# Aronszajn's intermediate Hamiltonians, which keep a few squares of a positive perturbation: 5 electrons in 4 orbitals of CH₂=N···H···H with H1 1.25 Å from N and 1.01 Å from H6

The reacting complex CH₂=N···H···H, with H1 1.25 Å from N and 1.01 Å from H6, in a straight line. We keep 5 electrons in 4 localized ROHF/cc-pVDZ orbitals of the doublet, and freeze the other 12. Filled in the mean field: 1 = sp(N), 2 = σ(N–H1–H6). Half filled: 3 = p(N) − s(H6). Empty: 4 = σ*(N–H1–H6). The exchange integrals (pq|pq) listed below are rounded up, to keep the repulsion positive.

H = Σ h_pq E_pq + ½ Σ (pq|rs) (E_pq E_rs − δ_qr E_ps), where E_pq = a†_p↑ a_q↑ + a†_p↓ a_q↓. It is defined by these rounded integrals, in units of 5 millihartree, with h_pq = h_qp and (pq|rs) = (qp|rs) = (rs|pq). Any others are zero.
h11 = −520, h22 = −454, h33 = −391, h44 = −316, h12 = −47, h13 = −9, h14 = −30, h23 = −58, h24 = 16, h34 = −46
(11|11) = 150, (11|22) = 79, (11|33) = 90, (11|44) = 87, (22|22) = 107, (22|33) = 86, (22|44) = 111, (33|33) = 88, (33|44) = 90, (44|44) = 122
(12|12) = 7, (13|13) = 12, (14|14) = 8, (23|23) = 27, (24|24) = 24, (34|34) = 21
(11|12) = 7, (11|13) = −9, (11|14) = 17, (11|23) = 29, (11|24) = 4, (11|34) = 25, (22|12) = 7, (22|13) = 10, (22|14) = 1, (22|23) = −2, (22|24) = −14, (22|34) = −1, (33|12) = 3, (33|13) = 2, (33|14) = 4, (33|23) = 8, (33|24) = 5, (33|34) = 7, (44|12) = 8, (44|13) = 11, (44|14) = 3, (44|23) = 1, (44|24) = −16
(12|13) = 6, (12|14) = 4, (12|23) = 6, (12|24) = −4, (12|34) = 4, (13|14) = 2, (13|23) = −4, (13|24) = −2, (13|34) = −4, (14|23) = 8, (14|24) = 2, (14|34) = 7, (23|24) = −1, (23|34) = 21

Proved bounds are rounded outwards, and the gaps between them come from the printed numbers. Means, estimates and other approximate numbers below are rounded one at a time, so a list of them can miss its exact total in the last digit, and one that shows as zero may just be small.

Let E be the lowest energy of 5 electrons in a doublet. The plan is to write H = B + V, where B's spectrum is known and V is positive, and then to keep just enough of V. We use the whole space to decide what to keep. But the proof needs V's action on only a few states, so it also works when there are infinitely many, provided that B has only finitely many levels, and no continuum, below E. Write n1 = E_11, T12 = E_12 + E_21 and so on.

## A trial state

H is small enough to diagonalize numerically, so we use the ground state and its energy to choose a short trial state, allowing up to nine configurations and 30 determinants in all. For an upper bound, mix these configurations, where |22↑0⟩ means a†_1↑ a†_1↓ a†_2↑ a†_2↓ a†_3↑ acting on the vacuum, and so on:
φ1 = |22↑0⟩
φ2 = |2↑↑↓⟩ − 2|2↑↓↑⟩ + |2↓↑↑⟩
φ3 = |20↑2⟩
φ4 = |↑↑2↓⟩ − |↓↑2↑⟩
φ5 = |↑2↑↓⟩ − 2|↑2↓↑⟩ + |↓2↑↑⟩
φ6 = |02↑2⟩
φ7 = |↑220⟩
φ8 = |↑202⟩
φ9 = |220↑⟩
The determinant |22↑0⟩ has the energy −2·520 − 2·454 − 391 + 150 + 107 + 4·79 + 2·90 + 2·86 − 2·7 − 12 − 27 = −1467. By the Slater–Condon rules, the lower triangle of ⟨φi|H + 1467|φj⟩ is
φ1: 0
φ2: −63, 1128
φ3: 24, 63, 335
φ4: 18, −45, −2, 449
φ5: 12, 96, 0, −18, 1251
φ6: 8, 0, 7, 12, −12, 465
φ7: 2, −12, 0, −1, −51, −7, 61
φ8: −7, 12, −6, −21, −66, 20, 21, 349
φ9: 1, 21, 1, 4, −21, −2, 4, 4, 126
Take ψ = 200 φ1 + 12 φ2 − 16 φ3 − 7 φ4 − 3 φ5 − 3 φ6 − 7 φ7 + 3 φ8 − 3 φ9. Then ⟨ψ|H + 1467|ψ⟩ = −276303 and ⟨ψ|ψ⟩ = 41348, so E ≤ −1467 − 276303/41348 ≤ −1473.68.

## Choosing the solvable part

Taking V to be the whole repulsion would leave a lowest energy of about −2415, which is far too low. So put only the repulsion of the density's fluctuation into V. That is ½ Σ (pq|rs) δE_pq δE_rs, with each δE measured from its mean in φ1, and an exact Cholesky factorization shows that it is a sum of squares. What it leaves of H is
−1226 − 60.5 n1 − 78.5 n2 − 25 n3 + 82.5 n4 − 22 T12 − 8 T13 + 4 T14 − 2 T23 + 3.5 T24 + 5 T34
Squaring a_p ± a_q and its adjoint bounds each ±T_pq by n_p + n_q, by 4 − n_p − n_q, and so by 2. Use the first if φ1 has fewer than two electrons in p and q, the second if it has more, and otherwise 2. Putting those squares into V too leaves
B = −1369 − 30.5 n1 − 54.5 n2 − 20 n3 + 77.5 n4

From here on, measure energies from −1467, so that the upper bound from ψ is −6.68. With the occupations written in a row, the lowest of B's 20 doublet levels are
−92 for 2210, −81.5 for 1220, −57.5 for 2120, 5.5 for 2201, 16 for 1211 (two states), 26.5 for 0221
Each square that we keep will have rank one, so adding it to B can lift only one level past a given energy. So a tight bound needs a square for each level of B below E. If no level lies between E and the energy of ψ, that is three squares.

## Keeping one square

Since V = H − B is positive, the Cauchy–Schwarz inequality gives V ≥ V|ψ⟩⟨ψ|V/⟨ψ|V|ψ⟩. More generally, for several states u,
V ≥ Σ V|u_j⟩ (S⁻¹)_jk ⟨u_k|V, with S_jk = ⟨u_j|V|u_k⟩,
because the difference is (1 − R)† V (1 − R), for R = Σ |u_j⟩ (S⁻¹)_jk ⟨u_k|V. Call B plus the right-hand side H′. It acts on each u just as H does, so it is best to start with a good trial state.
For the normalized ψ, V has a mean of about 80.3, and Vψ has a length of about 85.4, with 96% of its weight on 2210 and 2.8% on 2012, leaving out any smaller parts.

The lowest levels of H′ are now about −81.51, −57.52 and −6.87. In its lowest state, the part of V that has been left out has a mean of about 142.56.

## The second square

Let w be the lowest state of H′, normalized, and V′ the part of V that is left out. Adding a state χ to the u raises the energy of w by ⟨χ|V′|w⟩²/⟨χ|V′|χ⟩, but the lowest level can't rise past the present second one. For each new square, we evaluate that formula for every configuration of up to six determinants that the u don't already span. The leading candidates are those in the top three, either by that formula or by their weight in w. Here are the leading candidates out of 20 configurations, with computed values.

|22↑0⟩: weight 0.001 in w, raises its energy by 4.92, new lowest level −79.21
|2↑20⟩: weight 0.000 in w, raises its energy by 4.45, new lowest level −80.79
|↑220⟩: weight 0.999 in w, raises its energy by 142.56, new lowest level −58.26

Take χ1 = |↑220⟩. For the normalized χ1, V has a mean of about 142.5, and Vχ1 has a length of about 150.9, with 89% of its weight on 1220, 2.5% on 1022, 2.3% on 2120 and 2.3% on 1211, leaving out any smaller parts.

The lowest levels of H′ are now about −58.26, −6.88 and 5.04. In its lowest state, the part of V that has been left out has a mean of about 110.24.

## The third square

|22↑0⟩: weight 0.001 in w, raises its energy by 1.26, new lowest level −57.74
|220↑⟩: weight 0.000 in w, raises its energy by 3.63, new lowest level −57.06
|2↑20⟩: weight 0.962 in w, raises its energy by 110.19, new lowest level −7.02
|2↑02⟩: weight 0.000 in w, raises its energy by 2.76, new lowest level −56.78
2|↑2↑↓⟩ − |↑2↓↑⟩ − |↓2↑↑⟩: weight 0.000 in w, raises its energy by 0.19, new lowest level −58.21

Take χ2 = |2↑20⟩. For the normalized χ2, V has a mean of about 118.5, and Vχ2 has a length of about 126.5, with 88% of its weight on 2120, 3.3% on 1220, 2.8% on 2201 and 2.8% on 2102, leaving out any smaller parts.

The lowest levels of H′ are now about −7.02, −2.72 and 8.81. In its lowest state, the part of V that has been left out has a mean of about 2.42.
The lowest level is now within about 12% of the upper bound, which is our rule for stopping.

## Proving the bound

Completing squares in two different orders shows that the number of levels of H′ below L is the number of levels of B below L, less the number of negative eigenvalues of the Weinstein–Aronszajn matrix
W_jk = S_jk + ⟨u_j|V (B − L)⁻¹ V|u_k⟩.
Take L = −7.02, which has three levels of B below it. With the states as written, and not normalized, the lower triangle of W is about
ψ: −6039
χ1: −172.8, −102.0
χ2: −678.7, −81.79, −118.2
Gaussian elimination in exact arithmetic, on the unrounded matrix, gives pivots of about −6039, −97 and −1.8, of which three are negative. So H′ has no level below L, and E ≥ −1467 − 7.02 = −1474.02.

## Result

So −1474.02 ≤ E ≤ −1473.68 is proved for this Hamiltonian. The window is 0.34 wide (about 1.7 millihartree), against the 6.68 by which the upper bound lies below the mean-field determinant. Diagonalizing in floating point gives E ≈ −1473.78, which isn't part of the proof.

# The same method for 5 electrons in 4 orbitals of CH₂=N···H···H with H1 1.42 Å from N and 0.89 Å from H6

The reacting complex CH₂=N···H···H, with H1 1.42 Å from N and 0.89 Å from H6, in a straight line. We keep 5 electrons in 4 localized ROHF/cc-pVDZ orbitals of the doublet, and freeze the other 12. Filled in the mean field: 1 = sp(N), 2 = σ(H1–H6). Half filled: 3 = p(N). Empty: 4 = σ*(H1–H6). The exchange integrals (pq|pq) listed below are rounded up, to keep the repulsion positive.

H = Σ h_pq E_pq + ½ Σ (pq|rs) (E_pq E_rs − δ_qr E_ps), where E_pq = a†_p↑ a_q↑ + a†_p↓ a_q↓. It is defined by these rounded integrals, in millihartree, with h_pq = h_qp and (pq|rs) = (qp|rs) = (rs|pq). Any others are zero.
h11 = −2611, h22 = −2068, h33 = −2105, h44 = −1460, h12 = −163, h13 = −79, h14 = 118, h23 = −191, h24 = −178, h34 = 112
(11|11) = 761, (11|22) = 319, (11|33) = 571, (11|44) = 379, (22|22) = 587, (22|33) = 330, (22|44) = 580, (33|33) = 564, (33|44) = 376, (44|44) = 620
(12|12) = 15, (13|13) = 83, (14|14) = 33, (23|23) = 57, (24|24) = 140, (34|34) = 55
(11|12) = 26, (11|13) = −12, (11|14) = −94, (11|23) = 96, (11|24) = 43, (11|34) = −94, (22|12) = 5, (22|13) = 54, (22|14) = 29, (22|23) = −60, (22|24) = 37, (22|34) = 52, (33|12) = 18, (33|14) = −53, (33|23) = 83, (33|24) = 23, (33|34) = −88, (44|12) = 16, (44|13) = 61, (44|14) = 18, (44|23) = −35, (44|24) = 58, (44|34) = 38
(12|13) = 24, (12|14) = −8, (12|23) = 16, (12|24) = 27, (12|34) = −10, (13|14) = −9, (13|23) = −3, (13|24) = 11, (13|34) = 4, (14|23) = −26, (14|24) = −1, (14|34) = 31, (23|24) = 37, (23|34) = −47, (24|34) = −24

Let E be the lowest energy of 5 electrons in a doublet.

## A trial state

H is small enough to diagonalize numerically, so we use the ground state and its energy to choose a short trial state, allowing up to nine configurations and 30 determinants in all. For an upper bound, mix these configurations, where |22↑0⟩ means a†_1↑ a†_1↓ a†_2↑ a†_2↓ a†_3↑ acting on the vacuum, and so on:
φ1 = |22↑0⟩
φ2 = |20↑2⟩
φ3 = |2↑↑↓⟩ − 2|2↑↓↑⟩ + |2↓↑↑⟩
φ4 = |↑↑2↓⟩ − |↓↑2↑⟩
φ5 = |202↑⟩
φ6 = |2↑20⟩
φ7 = |2↑02⟩
φ8 = |↑202⟩
φ9 = |02↑2⟩
The determinant |22↑0⟩ has the energy −2·2611 − 2·2068 − 2105 + 761 + 587 + 4·319 + 2·571 + 2·330 − 2·15 − 83 − 57 = −7207. By the Slater–Condon rules, the lower triangle of ⟨φi|H + 7207|φj⟩ is
φ1: 0
φ2: 140, 1547
φ3: 141, −141, 4332
φ4: −63, −1, −162, 2029
φ5: −37, 117, −147, −80, 1180
φ6: 0, 24, −420, 141, 9, 376
φ7: 24, −69, 69, 8, 47, 55, 1471
φ8: −31, −16, −48, 47, 0, 0, 99, 2135
φ9: 33, 15, 0, −42, 0, 0, −24, 104, 2593
Take ψ = 200 φ1 − 19 φ2 − 7 φ3 + 6 φ4 + 8 φ5 − 8 φ6 − 4 φ7 + 3 φ8 − 2 φ9. Then ⟨ψ|H + 7207|ψ⟩ = −941624 and ⟨ψ|ψ⟩ = 40884, so E ≤ −7207 − 941624/40884 ≤ −7230.0.

## Choosing the solvable part

Taking V to be the whole repulsion would leave a lowest energy of about −11792, which is far too low. So put only the repulsion of the density's fluctuation into V. That is ½ Σ (pq|rs) δE_pq δE_rs, with each δE measured from its mean in φ1, and an exact Cholesky factorization shows that it is a sum of squares. What it leaves of H is
−6056 − 326 n1 − 325.5 n2 − 118.5 n3 + 410 n4 − 96.5 T12 − 12.5 T13 − 42.5 T14 − 47.5 T23 − 15 T24 − 49 T34
Squaring a_p ± a_q and its adjoint bounds each ±T_pq by n_p + n_q, by 4 − n_p − n_q, and so by 2. Use the first if φ1 has fewer than two electrons in p and q, the second if it has more, and otherwise 2. Putting those squares into V too leaves
B = −6797 − 217 n1 − 181.5 n2 − 107.5 n3 + 361 n4

From here on, measure energies from −7207, so that the upper bound from ψ is −23.0. With the occupations written in a row, the lowest of B's 20 doublet levels are
−494.5 for 2210, −420.5 for 2120, −385 for 1220, −26 for 2201, 48 for 2111 (two states), 83.5 for 1211 (two states), 122 for 2021
Each square that we keep will have rank one, so adding it to B can lift only one level past a given energy. So a tight bound needs a square for each level of B below E. If no level lies between E and the energy of ψ, that is four squares.

## Keeping one square

For the normalized ψ, V has a mean of about 455, and Vψ has a length of about 472, with 98% of its weight on 2210 and 1.5% on 2012, leaving out any smaller parts.

The lowest levels of H′ are now about −420.6, −385.0 and −34.9. In its lowest state, the part of V that has been left out has a mean of about 796.2.

## The second square

Here are the leading candidates out of 20 configurations, with computed values.

|22↑0⟩: weight 0.002 in w, raises its energy by 17.3, new lowest level −412.7
|2↑20⟩: weight 0.998 in w, raises its energy by 796.2, new lowest level −385.5
|2↑↓↑⟩ − |2↓↑↑⟩: weight 0.000 in w, raises its energy by 21.1, new lowest level −412.8
2|2↑↑↓⟩ − |2↑↓↑⟩ − |2↓↑↑⟩: weight 0.000 in w, raises its energy by 19.6, new lowest level −413.6
|↑220⟩: weight 0.000 in w, raises its energy by 13.0, new lowest level −420.0

Take χ1 = |2↑20⟩. For the normalized χ1, V has a mean of about 797, and Vχ1 has a length of about 834, with 91% of its weight on 2120, 4.5% on 2111 and 1.6% on 1121, leaving out any smaller parts.

The lowest levels of H′ are now about −385.5, −37.9 and −18.7. In its lowest state, the part of V that has been left out has a mean of about 653.0.

## The third square

|22↑0⟩: weight 0.000 in w, raises its energy by 0.7, new lowest level −385.2
2|2↑↑↓⟩ − |2↑↓↑⟩ − |2↓↑↑⟩: weight 0.000 in w, raises its energy by 2.0, new lowest level −384.8
|↑220⟩: weight 0.985 in w, raises its energy by 653.0, new lowest level −41.1
|↑022⟩: weight 0.000 in w, raises its energy by 17.1, new lowest level −377.3

Take χ2 = |↑220⟩. For the normalized χ2, V has a mean of about 674, and Vχ2 has a length of about 701, with 93% of its weight on 1220, 4.0% on 1022 and 1.8% on 2120, leaving out any smaller parts.

The lowest levels of H′ are now about −41.1, −19.3 and −5.9. In its lowest state, the part of V that has been left out has a mean of about 405.5.

## The fourth square

|22↑0⟩: weight 0.254 in w, raises its energy by 4.0, new lowest level −40.6
|220↑⟩: weight 0.531 in w, raises its energy by 343.7, new lowest level −28.8
2|2↑↑↓⟩ − |2↑↓↑⟩ − |2↓↑↑⟩: weight 0.067 in w, raises its energy by 26.5, new lowest level −39.2

Take χ3 = |220↑⟩. For the normalized χ3, V has a mean of about 754, and Vχ3 has a length of about 787, with 92% of its weight on 2201 and 3.8% on 2111, leaving out any smaller parts.

The lowest levels of H′ are now about −28.8, −14.2 and 46.0. In its lowest state, the part of V that has been left out has a mean of about 93.6.

## The fifth square

|22↑0⟩: weight 0.712 in w, raises its energy by 15.5, new lowest level −27.4
|2↑↓↑⟩ − |2↓↑↑⟩: weight 0.064 in w, raises its energy by 10.7, new lowest level −28.2
2|2↑↑↓⟩ − |2↑↓↑⟩ − |2↓↑↑⟩: weight 0.104 in w, raises its energy by 52.3, new lowest level −26.3

Take χ4 = 2|2↑↑↓⟩ − |2↑↓↑⟩ − |2↓↑↑⟩. For the normalized χ4, V has a mean of about 799, and Vχ4 has a length of about 823, with 95% of its weight on 2111 and 2.3% on 2120, leaving out any smaller parts.

The lowest levels of H′ are now about −26.3, 0.8 and 82.5. In its lowest state, the part of V that has been left out has a mean of about 21.5.

## The sixth square

|22↑0⟩: weight 0.930 in w, raises its energy by 0.3, new lowest level −26.3
|2↑↓↑⟩ − |2↓↑↑⟩: weight 0.019 in w, raises its energy by 1.1, new lowest level −26.2
|↑2↓↑⟩ − |↓2↑↑⟩: weight 0.017 in w, raises its energy by 14.7, new lowest level −24.9
|022↑⟩: weight 0.001 in w, raises its energy by 2.1, new lowest level −26.0

Take χ5 = |↑2↓↑⟩ − |↓2↑↑⟩. For the normalized χ5, V has a mean of about 1010, and Vχ5 has a length of about 1039, with 95% of its weight on 1211 and 1.9% on 1121, leaving out any smaller parts.

The lowest levels of H′ are now about −24.9, 1.1 and 82.6. In its lowest state, the part of V that has been left out has a mean of about 10.5.
The lowest level is now within about 12% of the upper bound, which is our rule for stopping.

## Proving the bound

Take L = −24.9, which has four levels of B below it. With the states as written, and not normalized, the lower triangle of W is about
ψ: −3142950.3
χ1: 78529.081, −2324.4339
χ2: −4039.5275, −142.07594, −565.76154
χ3: 1283284.7, −32571.679, 2737.1795, −515642.09
χ4: 153008.85, −5961.1762, 994.48719, −48932.427, 53377.100
χ5: 193969.50, −3942.0095, 243.07788, −62989.356, −5982.5793, 13544.510
Gaussian elimination in exact arithmetic, on the unrounded matrix, gives pivots of about −3142950, −362, −398, 14174, 43426 and −9.2, of which four are negative. So H′ has no level below L, and E ≥ −7207 − 24.9 = −7231.9.

## Result

So −7231.9 ≤ E ≤ −7230.0 is proved for this Hamiltonian. The window is 1.9 millihartree wide, against the 23 by which the upper bound lies below the mean-field determinant. Diagonalizing in floating point gives E ≈ −7230.8, which isn't part of the proof.

# The same method for 5 electrons in 4 orbitals of CH₂=N···H···H with H1 2.31 Å from N and 0.78 Å from H6

The reacting complex CH₂=N···H···H, with H1 2.31 Å from N and 0.78 Å from H6, in a straight line. We keep 5 electrons in 4 localized ROHF/cc-pVDZ orbitals of the doublet, and freeze the other 12. Filled in the mean field: 1 = sp(N), 2 = σ(H1–H6). Half filled: 3 = p(N). Empty: 4 = σ*(H1–H6). The exchange integrals (pq|pq) listed below are rounded up, to keep the repulsion positive.

H = Σ h_pq E_pq + ½ Σ (pq|rs) (E_pq E_rs − δ_qr E_ps), where E_pq = a†_p↑ a_q↑ + a†_p↓ a_q↓. It is defined by these rounded integrals, in millihartree, with h_pq = h_qp and (pq|rs) = (qp|rs) = (rs|pq). Any others are zero.
h11 = −2419, h22 = −1823, h33 = −1992, h44 = −1176, h12 = −25, h13 = −46, h14 = 45, h23 = −30, h24 = −116, h34 = 31
(11|11) = 765, (11|22) = 209, (11|33) = 608, (11|44) = 225, (22|22) = 645, (22|33) = 199, (22|44) = 615, (33|33) = 634, (33|44) = 214, (44|44) = 633
(12|12) = 2, (13|13) = 89, (14|14) = 5, (23|23) = 4, (24|24) = 158, (34|34) = 7
(11|12) = 6, (11|14) = −39, (11|23) = 19, (11|24) = 38, (11|34) = −35, (22|12) = −9, (22|13) = 25, (22|14) = 14, (22|23) = −24, (22|24) = 3, (22|34) = 22, (33|12) = 5, (33|13) = −1, (33|14) = −27, (33|23) = 19, (33|24) = 35, (33|34) = −39, (44|12) = −7, (44|13) = 28, (44|14) = 14, (44|23) = −19, (44|24) = 9, (44|34) = 23
(12|13) = 4, (12|14) = −1, (12|23) = 2, (12|24) = 7, (12|34) = −1, (13|14) = −5, (13|23) = 2, (13|24) = 8, (13|34) = −1, (14|23) = −2, (14|24) = −3, (14|34) = 4, (23|24) = 10, (23|34) = −3, (24|34) = −7

Let E be the lowest energy of 5 electrons in a doublet.

## A trial state

H is small enough to diagonalize numerically, so we use the ground state and its energy to choose a short trial state, allowing up to nine configurations and 30 determinants in all. For an upper bound, mix these configurations, where |22↑0⟩ means a†_1↑ a†_1↓ a†_2↑ a†_2↓ a†_3↑ acting on the vacuum, and so on:
φ1 = |22↑0⟩
φ2 = |20↑2⟩
φ3 = |202↑⟩
φ4 = 2|↑↑2↓⟩ − |↑↓2↑⟩ − |↓↑2↑⟩
The determinant |22↑0⟩ has the energy −2·2419 − 2·1823 − 1992 + 765 + 645 + 4·209 + 2·608 + 2·199 − 2·2 − 89 − 4 = −6713. By the Slater–Condon rules, the lower triangle of ⟨φi|H + 6713|φj⟩ is
φ1: 0
φ2: 158, 1367
φ3: −10, 50, 1234
φ4: −30, −24, 9, 6093
Take ψ = 200 φ1 − 23 φ2 + 3 φ3 + φ4. Then ⟨ψ|H + 6713|ψ⟩ = −743000 and ⟨ψ|ψ⟩ = 40544, so E ≤ −6713 − 743000/40544 ≤ −6731.3.

## Choosing the solvable part

Taking V to be the whole repulsion would leave a lowest energy of about −10676, which is far too low. So put only the repulsion of the density's fluctuation into V. That is ½ Σ (pq|rs) δE_pq δE_rs, with each δE measured from its mean in φ1, and an exact Cholesky factorization shows that it is a sum of squares. What it leaves of H is
−5587 − 293.5 n1 − 320.5 n2 − 111 n3 + 316.5 n4 − 24 T12 + 0.5 T13 − 22.5 T14 − 17 T23 − 3 T24 − 28.5 T34
Squaring a_p ± a_q and its adjoint bounds each ±T_pq by n_p + n_q, by 4 − n_p − n_q, and so by 2. Use the first if φ1 has fewer than two electrons in p and q, the second if it has more, and otherwise 2. Putting those squares into V too leaves
B = −5804 − 269 n1 − 279.5 n2 − 122 n3 + 288 n4

From here on, measure energies from −6713, so that the upper bound from ψ is −18.3. With the occupations written in a row, the lowest of B's 20 doublet levels are
−310 for 2210, −163 for 1220, −152.5 for 2120, 100 for 2201, 247 for 1211 (two states), 257.5 for 2111 (two states)
Each square that we keep will have rank one, so adding it to B can lift only one level past a given energy. So a tight bound needs a square for each level of B below E. If no level lies between E and the energy of ψ, that is three squares.

## Keeping one square

For the normalized ψ, V has a mean of about 277, and Vψ has a length of about 305, with 90% of its weight on 2210 and 9.8% on 2012, leaving out any smaller parts.

The lowest levels of H′ are now about −163.0, −152.5 and −18.8. In its lowest state, the part of V that has been left out has a mean of about 437.0.

## The second square

Here are the leading candidates out of 20 configurations, with computed values.

|22↑0⟩: weight 0.000 in w, raises its energy by 0.0, new lowest level −163.0
|2↑20⟩: weight 0.000 in w, raises its energy by 0.6, new lowest level −163.0
|↑220⟩: weight 1.000 in w, raises its energy by 437.0, new lowest level −152.5
|↑022⟩: weight 0.000 in w, raises its energy by 37.4, new lowest level −152.5

Take χ1 = |↑220⟩. For the normalized χ1, V has a mean of about 437, and Vχ1 has a length of about 466, with 88% of its weight on 1220 and 12% on 1022, leaving out any smaller parts.

The lowest levels of H′ are now about −152.5, −18.8 and 100.0. In its lowest state, the part of V that has been left out has a mean of about 681.0.

## The third square

|22↑0⟩: weight 0.000 in w, raises its energy by 0.0, new lowest level −152.5
|2↑20⟩: weight 0.998 in w, raises its energy by 681.0, new lowest level −18.8
|2↑↓↑⟩ − |2↓↑↑⟩: weight 0.000 in w, raises its energy by 7.6, new lowest level −148.7
2|2↑↑↓⟩ − |2↑↓↑⟩ − |2↓↑↑⟩: weight 0.000 in w, raises its energy by 8.1, new lowest level −149.0
|20↑2⟩: weight 0.000 in w, raises its energy by 0.1, new lowest level −152.5

Take χ2 = |2↑20⟩. For the normalized χ2, V has a mean of about 684, and Vχ2 has a length of about 691, with 98% of its weight on 2120, leaving out any smaller parts.

The lowest levels of H′ are now about −18.8, 100.0 and 226.5. In its lowest state, the part of V that has been left out has a mean of about 0.8.
The lowest level is now within about 12% of the upper bound, which is our rule for stopping.

## Proving the bound

Take L = −18.8, which has three levels of B below it. With the states as written, and not normalized, the lower triangle of W is about
ψ: −1687
χ1: 702, −863
χ2: −1271, −145, −2781
Gaussian elimination in exact arithmetic, on the unrounded matrix, gives pivots of about −1687, −571 and −1028, of which three are negative. So H′ has no level below L, and E ≥ −6713 − 18.8 = −6731.8.

## Result

So −6731.8 ≤ E ≤ −6731.3 is proved for this Hamiltonian. The window is 0.5 millihartree wide, against the 18.3 by which the upper bound lies below the mean-field determinant. Diagonalizing in floating point gives E ≈ −6731.5, which isn't part of the proof.